Three electrons on a ring with two barriers

Three electrons (ħ = m = 1) move in the continuum on a ring of circumference 4, with −2 ≤ x ≤ 2, in the potential v(x) = 2χ[−1.25, −0.75] + 2χ[0.75, 1.25], where χ is 1 on its interval and 0 elsewhere. They have the softened Coulomb repulsion w(r) = 1/√(r² + 0.25) along the chord r = (4/π)|sin(πΔx/4)|. E is the lowest doublet without flux. What does a flux Φ of half a quantum do?

Bounds, including those on w and one-electron levels, are rounded outwards (lower ones down, upper ones up). Tabulated gaps come from the printed numbers.

The lowest one-electron levels are:
Φ | orbital | free wavenumber | energy to first order in v | certified at least
0 | 1 | 0 | 0 + 0.500 | 0.415
0 | 2, 3 | ±(1/2)π | 1.234 + 0.500 ± 0.450 | 1.280, 2.115
0 | 4, 5 | ±π | 4.935 + 0.500 ± 0.318 | 5.107, 5.796
½ | 1, 2 | ±(1/4)π | 0.308 + 0.500 ± 0 | 0.701, 0.701
½ | 3, 4 | ±(3/4)π | 2.776 + 0.500 ± 0 | 3.300, 3.300
Dropping w gives E ≥ 2 × 0.415 + 1.280 = 2.110, and w ≥ w(4/π) ≥ 0.731 for each of three pairs raises that to 4.303.

A preliminary trial state gives E ≤ 5.22. Bazley's inequality w ≥ P[P(w + c)⁻¹P]⁻¹P − c holds for any projection P and shift c > 0. If P keeps the orbital products with energy under the cutoff 5.22 + 3c, all others stay at or above 5.22, and a finite matrix gives the bound. Projected singly, the pairs in the orbitals (1,1,2), even or odd under exchange, would trade means for harmonic means:
pair | number | ⟨w⟩ | 1/⟨1/(w + 0.05)⟩ − 0.05
(1,1) even | 1 | 1.142 | 1.021
(1,2) odd | 1.5 | 1.153 − 0.315 ≈ 0.838 | 0.817
(1,2) even | 0.5 | 1.153 + 0.315 ≈ 1.468 | 1.361
First order is about 2.110 + 1.142 + 1.5 × 0.838 + 0.5 × 1.468 ≈ 5.243. The cutoff 5.37 keeps seven doublets and gives 5.104. The best trial state's main configurations in the first eight orbitals have these uncertified weights.
orbitals | energy | in that matrix's lowest state | in the best trial state
(1,1,2) | 2 × 0.415 + 1.280 = 2.110 | 1.0000 | 0.9928
(2,3,3) | 1.280 + 2 × 2.115 = 5.510 | left out | 0.0040
(1,3,4) | 0.415 + 2.115 + 5.107 = 7.637 | left out | 0.0015
(1,2,5) | 0.415 + 1.280 + 5.796 = 7.491 | left out | 0.0015
all others | – | under 0.0005 | 0.0002

Rayleigh–Ritz gives upper bounds, and gaps are relative to w's effect, 3.10.
c | cutoff | states | lower | upper | gap | time
0.05 | 5.37 | 7 | 5.10 | 5.25 | 4.8% | 30 ms
1 | 8.22 | 17 | 5.199 | 5.213 | 0.45% | 40 ms
3 | 14.22 | 47 | 5.2073 | 5.2109 | 0.12% | 40 ms
7 | 26.22 | 124 | 5.20964 | 5.21005 | 0.013% | 50 ms
15 | 50.22 | 338 | 5.20984 | 5.20998 | 0.0045% | 0.11 s
30 | 95.22 | 926 | 5.20985 | 5.20998 | 0.0042% | 0.55 s
So 5.20985 ≤ E ≤ 5.20998. Even without w, the enclosures of the orbital energies would leave a gap of 0.00011. The trial state has ⟨Σw⟩ ≈ 3.07 and largest natural occupations 1.989, 0.998, 0.010, 0.002.

The same method encloses the other states.
state | bound without w | main orbitals and weight | lower | upper | minus E
lowest quartet at Φ = 0 | 3.810 | (1,2,3), over 99% | 6.57707 | 6.57724 | [1.36709, 1.36739]
lowest doublet at Φ = ½ | 2.103 | degenerate | 5.20226 | 5.20240 | [−0.00772, −0.00745]
lowest quartet at Φ = ½ | 4.702 | degenerate | 7.47141 | 7.47158 | [2.26143, 2.26173]
The flux lowers the ground state by between 0.00745 and 0.00772. The ground state is a doublet at both fluxes.

Other repulsions give:
w | ground state at Φ = 0 | at Φ = ½ | shift
0.1/√(r² + 0.25) | doublet [2.42500, 2.42512] | doublet [2.41778, 2.41793] | [−0.00734, −0.00707]
0.25/√(r² + 0.25) | doublet [2.89289, 2.89302] | doublet [2.88662, 2.88677] | [−0.00640, −0.00612]
0.5/√(r² + 0.25) | doublet [3.66930, 3.66942] | doublet [3.66362, 3.66377] | [−0.00580, −0.00553]
1.5/√(r² + 0.25) | doublet [6.73493, 6.73507] | doublet [6.72207, 6.72222] | [−0.01300, −0.01271]